Blume–Capel model on the pyrochlore lattice, with J₁, J₂, J₃′ and D

The infinite pyrochlore lattice has sites (0,0,0), (1,1,0), (1,0,1), (0,1,1), repeated with periods (2,2,0), (2,0,2) and (0,2,2), with metric R² = x² + y² + z². Each site has a spin S = 0 or ±1, and H = Σ J SᵢSⱼ + Σ D Sᵢ², counting each pair once, with couplings labelled by symmetry class.

class | R² | example | pairs per site
1 | 2 | (0,0,0) to (1,1,0) | 3
2 | 6 | (0,0,0) to (2,−1,1) | 6
3′ | 8 | (0,0,0) to (2,2,0), a site at its midpoint | 3

Bound the ground-state energy per site, E₀, for (J₁, J₂, J₃′, D) = (3, 1, 2, 4), (2, 1, 1, 4), (−6, 6, 1, 5), (3, 1, −1, 2), (−3, −1, 1, 1) and (6, 1, 2, 1).

With spatial averages Q = ⟨S²⟩ and C = ⟨SᵢSⱼ⟩, the energy per site is E = 3J₁C₁ + 6J₂C₂ + 3J₃′C₃′ + DQ. An inequality that holds in every state of a small cluster can be averaged over all the cluster's symmetry images. That makes it a linear constraint on these moments in any configuration, periodic or not. Below, a, b, c, … are the values on a cluster's sites, in order, and brackets give the classes of their pairs. Each step adds a constraint that the last optimum violates, and minimizes E again. The steps were picked from a wider search, with the final certificate known.

For (3, 1, 2, 4), E = 4Q + 9C₁ + 6C₂ + 6C₃′. Term by term, E ≥ −21 at the moments (Q, C₁, C₂, C₃′) = (0, −1, −1, −1).
On the pair a (0,0,0), b (1,1,0) [in class 1], a² + b² + 2ab ≥ 0 in all 3² states, so L₁ = Q + C₁ ≥ 0. It was −1 at the last optimum; now linear programming gives E ≥ −17 at (1, −1, −1, −1).
On the right triangle a (0,0,0), b (2,2,0), c (1,0,1) [ac in class 1; bc in 2; ab in 3′], a² + b² + 2ab + ac + bc ≥ 0 in all 3³ states, so L₂ = 2Q + C₁ + C₂ + 2C₃′ ≥ 0. It was −2; now E ≥ −11 at (1, −1, −1, 0).
On (0,0,0), (1,1,0), (2,2,0) [ab, bc in 1; ac in 3′], ab + ac + bc ≥ −1 in all 3³ states, so L₃ = 1 + 2C₁ + C₃′ ≥ 0. It was −1; now E ≥ −39/5 at (3/5, −3/5, −1, 1/5).
On (2,2,0), (1,0,1), (3,1,2) [all pairs in class 2], ab + ac + bc ≥ −1 in all 3³ states, so L₄ = 1 + 3C₂ ≥ 0. It was −2; now E ≥ −71/15 at (7/15, −7/15, −1/3, −1/15).
On (0,0,0), (1,1,0), (1,0,1) [all pairs in class 1], a² + b² + c² + 2ab + 2ac + 2bc ≥ 0 in all 3³ states, so L₅ = Q + 2C₁ ≥ 0. It was −7/15; now E ≥ −13/3 at (2/3, −1/3, −1/3, −1/3).
On the rectangle a (2,1,−1), b (0,0,0), c (2,2,0), d (0,1,1), add these lines, whose means follow the arrows:
  a² + b² + c² + d² → 4Q
  2(ac + bd) → 4C₁
  2(ab + cd) → 4C₂
  2(ad + bc) → 4C₃′
Over 3⁴ states the least sum is 0, so L₆ = Q + C₁ + C₂ + C₃′ ≥ 0. It was −1/3; now E ≥ −28/9 at (8/9, −4/9, −1/3, −1/9).
On a (2,1,−1), b (0,0,0), c (1,1,0), d (2,2,0), e (0,1,1), add:
  a² + b² + d² + e² → 4Q
  2(ad + be) + ac + bc + cd + ce → 8C₁
  2(ab + de) → 4C₂
  2(ae + bd) → 4C₃′
Over 3⁵ states the least sum is 0, so L₇ = Q + 2C₁ + C₂ + C₃′ ≥ 0. It was −4/9; now E ≥ −2 at (1, 0, −1/3, −2/3).
The certificate is E + 2 = 3L₆ + 3L₇ + 2(1 − Q), in which no term is negative. From above, a search of periodic cells suggests S = −1 at (0,0,0), (1,1,0), (−2,2,0), (−1,3,0), (1,0,1), (0,1,1), (3,2,1), (2,3,1), (0,−2,2), (−2,0,2), (3,1,2), (1,3,2), (0,−1,3), (−1,0,3), (2,1,3), (1,2,3); otherwise S = +1, with periods (4,4,0), (4,0,4), (0,4,4) (32-site cell). Per cell SᵢSⱼ sums to 0 over 96, 0 over 192 and −96 over 96 pairs, and the moments are (1, 0, 0, −1), so E₀ = −2.
Relative to the ordering energy (a uniformly random configuration’s energy minus this one’s), 8/3 + 2 = 14/3, the gap went 407%, 321%, 193%, 124%, 59%, 50%, 24%, 0, and dropping one constraint reopens it to 7.1% (L₆) or 24% (L₇). The simpler choice of S = −1 at (0,0,0), (3,3,0), (0,4,0), (1,5,0), (0,1,1), (3,2,1), (2,3,1), (1,2,3); otherwise S = +1, with periods (2,0,2), (2,4,−2), (−2,4,2) (16-site cell) has moments (1, −1/6, 1/6, −2/3), so the certificate's nonzero terms are L₆ = 1/3 and L₇ = 1/6, and it lies 3·(1/3) + 3·(1/6) = 3/2 above the lower bound.

For (2, 1, 1, 4), E = 4Q + 6C₁ + 6C₂ + 3C₃′. With L₁ to L₇, E ≥ −1 at (0, 0, −1/3, 1/3).
On the sites of L₄, a² + b² + c² + 2ab + 2ac + 2bc ≥ 0 in all 3³ states, so L₈ = Q + 2C₂ ≥ 0. It was −2/3; now E ≥ −1/3 at (2/3, −1/3, −1/3, 1/3).
On a (2,1,−1), b (0,0,0), c (1,1,0), d (2,2,0), e (1,0,1), add:
  2(a² + c² + e²) + b² + d² → 8Q
  4(ac + ce) + 3(ad + bc + be + cd) → 20C₁
  4ae + 3(ab + de) → 10C₂
  2bd → 2C₃′
Over 3⁵ states the least sum is 0, so L₉ = 4Q + 10C₁ + 5C₂ + C₃′ ≥ 0. It was −2, but (2/3, −1/12, −1/3, −1/6) still reaches −1/3.
On a (2,1,−1), b (0,0,0), c (2,2,0), d (1,0,1), e (0,1,1), add:
  a² + b² + c² + e² → 4Q
  2(ac + be) + bd + de → 6C₁
  2(ab + ce) + ad + cd → 6C₂
  2(ae + bc) → 4C₃′
Over 3⁵ states the least sum is 0, so L₁₀ = 2Q + 3C₁ + 3C₂ + 2C₃′ ≥ 0. It was −1/4; now E ≥ 0 at (0, 0, 0, 0).
The certificate is E = (1/6)L₇ + (1/2)L₈ + (1/6)L₉ + (4/3)L₁₀. Take S = 0 everywhere. Per cell SᵢSⱼ sums to 0 over 12, 0 over 24 and 0 over 12 pairs, which matches the optimum, so E₀ = 0.
Relative to the ordering energy, 8/3, the gap went 38%, 13%, 13%, 0, and dropping one constraint reopens it to 11% (L₈), 13% (L₉) or 13% (L₁₀). Dropping just L₇ costs nothing. As Q = (17/3)L₇ + 2L₈ − (1/3)L₉ − (8/3)L₁₀, and Q ≥ 0 always, any configuration within ε of E₀ has 0 ≤ Q ≤ 34ε.

For (−6, 6, 1, 5), E = 5Q − 18C₁ + 36C₂ + 3C₃′. With L₁ to L₁₀, E ≥ −89/3 at (2/3, 1, −1/3, −1).
On the sites of L₁, the integer N = a−b has ⟨N⟩ = 0 and ⟨N²⟩ = 2Q − 2C₁, so N(N−1) ≥ 0 gives L₁₁ = Q − C₁ ≥ 0. It was −1/3; now E ≥ −28 at (1, 1, −1/3, −1).
On (−1,−1,0), (0,0,0), (1,0,1) [ab, bc in 1; ac in 2], (2b−a−c)(2b−a−c−1) ≥ 0 gives L₁₂ = 3Q − 4C₁ + C₂ ≥ 0. It was −4/3; now E ≥ −22 at (1, 2/3, −1/3, −1).
On the sites of L₃, (2b−a−c)(2b−a−c−1) ≥ 0 gives L₁₃ = 3Q − 4C₁ + C₃′ ≥ 0. It was −2/3; now E ≥ −20 at (1, 2/3, −1/3, −1/3).
On the sites of L₁₂, −ab + ac − bc ≥ −1 in all 3³ states, so L₁₄ = 1 − 2C₁ + C₂ ≥ 0. It was −2/3; now E ≥ −50/3 at (2/3, 1/3, −1/3, −2/3).
On a (2,1,−1), b (1,2,−1), c (0,0,0), d (1,1,0), e (2,2,0), f (1,0,1), g (0,1,1), add:
  6d² + a² + b² + c² + e² + f² + g² → 12Q
  2(ab + ae + be + cf + cg + fg) − 5(ad + bd + cd + de + df + dg) → −18C₁
  2(ac + af + bc + bg + ef + eg) → 12C₂
  2(ag + bf + ce) → 6C₃′
Over 3⁷ states the least sum is 0, so L₁₅ = 2Q − 3C₁ + 2C₂ + C₃′ ≥ 0. It was −1; now E ≥ −14 at (1, 1/3, −1/3, −1/3).
The certificate is E + 14 = (17/2)L₄ + (9/2)L₁₄ + 3L₁₅ + (1 − Q). Take S = −1 where y ≡ 0, 3 mod 4; otherwise S = +1 (8-site cell). Per cell SᵢSⱼ sums to 8 over 24, −16 over 48 and −8 over 24 pairs, which matches the optimum, so E₀ = −14.
Relative to the ordering energy, 10/3 + 14 = 52/3, the gap went 90%, 81%, 46%, 35%, 15%, 0, and dropping one constraint reopens it to 25% (L₄), 17% (L₁₄) or 15% (L₁₅). For general couplings the multipliers are (J₁ + 4J₂ − J₃′)/2 on L₄, (−3J₁ − 9J₃′)/2 on L₁₄, 3J₃′ on L₁₅ and 6J₃′ − D on (1 − Q). Varying D alone, the proof holds for D ≤ 6.

For (3, 1, −1, 2), E = 2Q + 9C₁ + 6C₂ − 3C₃′. With L₁ to L₁₅, E ≥ −6 at (1, −1/3, −1/3, 1).
The certificate is E + 6 = (1/2)L₄ + (9/10)L₉ + (8/5)(1 − Q) + (39/10)(1 − C₃′). Take S = −1 where y ≡ 0 mod 2; otherwise S = +1 (4-site cell). Per cell SᵢSⱼ sums to −4 over 12, −8 over 24 and 12 over 12 pairs, which matches the optimum, so E₀ = −6.
Relative to the ordering energy, 4/3 + 6 = 22/3, dropping one constraint reopens the gap to 3.4% (L₄) or 20% (L₉). For general couplings the multipliers are (4J₂ − J₁)/2 on L₄, 3J₁/10 on L₉, (6J₁ − 5D)/5 on (1 − Q) and (3J₁ − 30J₃′)/10 on (1 − C₃′). Varying D alone, the proof holds for D ≤ 18/5.

For (−3, −1, 1, 1), E = Q − 9C₁ − 6C₂ + 3C₃′. With L₁ to L₁₅, E ≥ −25/2 at (1, 1/2, 1, −1).
On the sites of L₂, (2c−a−b)(2c−a−b−1) ≥ 0 gives L₁₆ = 3Q − 2C₁ − 2C₂ + C₃′ ≥ 0. It was −1; now E ≥ −11 at (1, 1, 1, 1).
The certificate is E + 11 = (3/2)L₁₃ + (3/2)L₁₆ + 8(1 − Q) + 3(1 − C₂). Take S = −1 everywhere. Per cell SᵢSⱼ sums to 12 over 12, 24 over 24 and 12 over 12 pairs, which matches the optimum, so E₀ = −11.
Relative to the ordering energy, 2/3 + 11 = 35/3, the gap went 13%, 0, and dropping one constraint reopens it to 13% (L₁₆). Dropping just L₁₃ costs nothing. As C₁ = 1 − (1/2)L₁₃ + (1/2)L₁₆ − (1 − C₂), and C₁ ≤ 1 always, any configuration within ε of E₀ has 1 − (1/3)ε ≤ C₁ ≤ 1.

For (6, 1, 2, 1), E = Q + 18C₁ + 6C₂ + 6C₃′. With L₁ to L₁₆, E ≥ −29/4 at (1, −3/8, 0, −1/4).
On the sites of L₁₅, add:
  2d² + a² + b² + c² + e² + f² + g² → 8Q
  3(ad + bd + cd + de + df + dg) + 2(ab + ae + be + cf + cg + fg) → 30C₁
  2(ac + af + bc + bg + ef + eg) → 12C₂
  2(ag + bf + ce) → 6C₃′
Over 3⁷ states the least sum is 0, so L₁₇ = 4Q + 15C₁ + 6C₂ + 3C₃′ ≥ 0. It was −19/8; now E ≥ −17/3 at (1, −1/9, 0, −7/9).
On the sites of L₁₅, add:
  ab + ad + ae + bd + be + cd + cf + cg + de + df + dg + fg → 12C₁
  ac + af + bc + bg + ef + eg → 6C₂
  ag + bf + ce → 3C₃′
Over 3⁷ states the least sum is −3, so L₁₈ = 1 + 4C₁ + 2C₂ + C₃′ ≥ 0. It was −2/9; now E ≥ −36/7 at (6/7, −1/7, 1/7, −5/7).
On a cluster of 7 sites, optimized weights (not listed), checked on all 3⁷ states, give L₁₉ = 11 + 18Q + 61C₁ + 15C₂ + 29C₃′ ≥ 0. It was −6/7; now E ≥ −87/17 at (15/17, −3/17, 3/17, −11/17).
The certificate is E + 87/17 = (161/68)L₃ + (2/17)L₁₇ + (165/68)L₁₈ + (1/34)L₁₉. Take S = −1 where 2x + y ≡ 0, 3 mod 4; otherwise S = +1 (8-site cell). Per cell SᵢSⱼ sums to −8 over 24, 16 over 48 and −8 over 24 pairs, and the moments are (1, −1/3, 1/3, −1/3), so −87/17 ≤ E₀ ≤ −5. The gap, (1/34)·4 = 2/17, comes from L₁₉ = 4. The search did not close it.
Relative to the ordering energy, 2/3 + 5 = 17/3, the gap went 40%, 12%, 2.5%, 2.1%, and dropping one constraint widens it to 9.8% (L₃), 4.4% (L₁₇), 11% (L₁₈) or 2.5% (L₁₉). The simpler choice of S = −1 where y ≡ 0 mod 2; otherwise S = +1 (4-site cell) has moments (1, −1/3, −1/3, 1), so the certificate's nonzero terms are L₃ = 4/3 and L₁₉ = 98/3, and it lies (161/68)·(4/3) + (1/34)·(98/3) = 70/17 above the lower bound.

The searches whose results were kept took 0.7 s.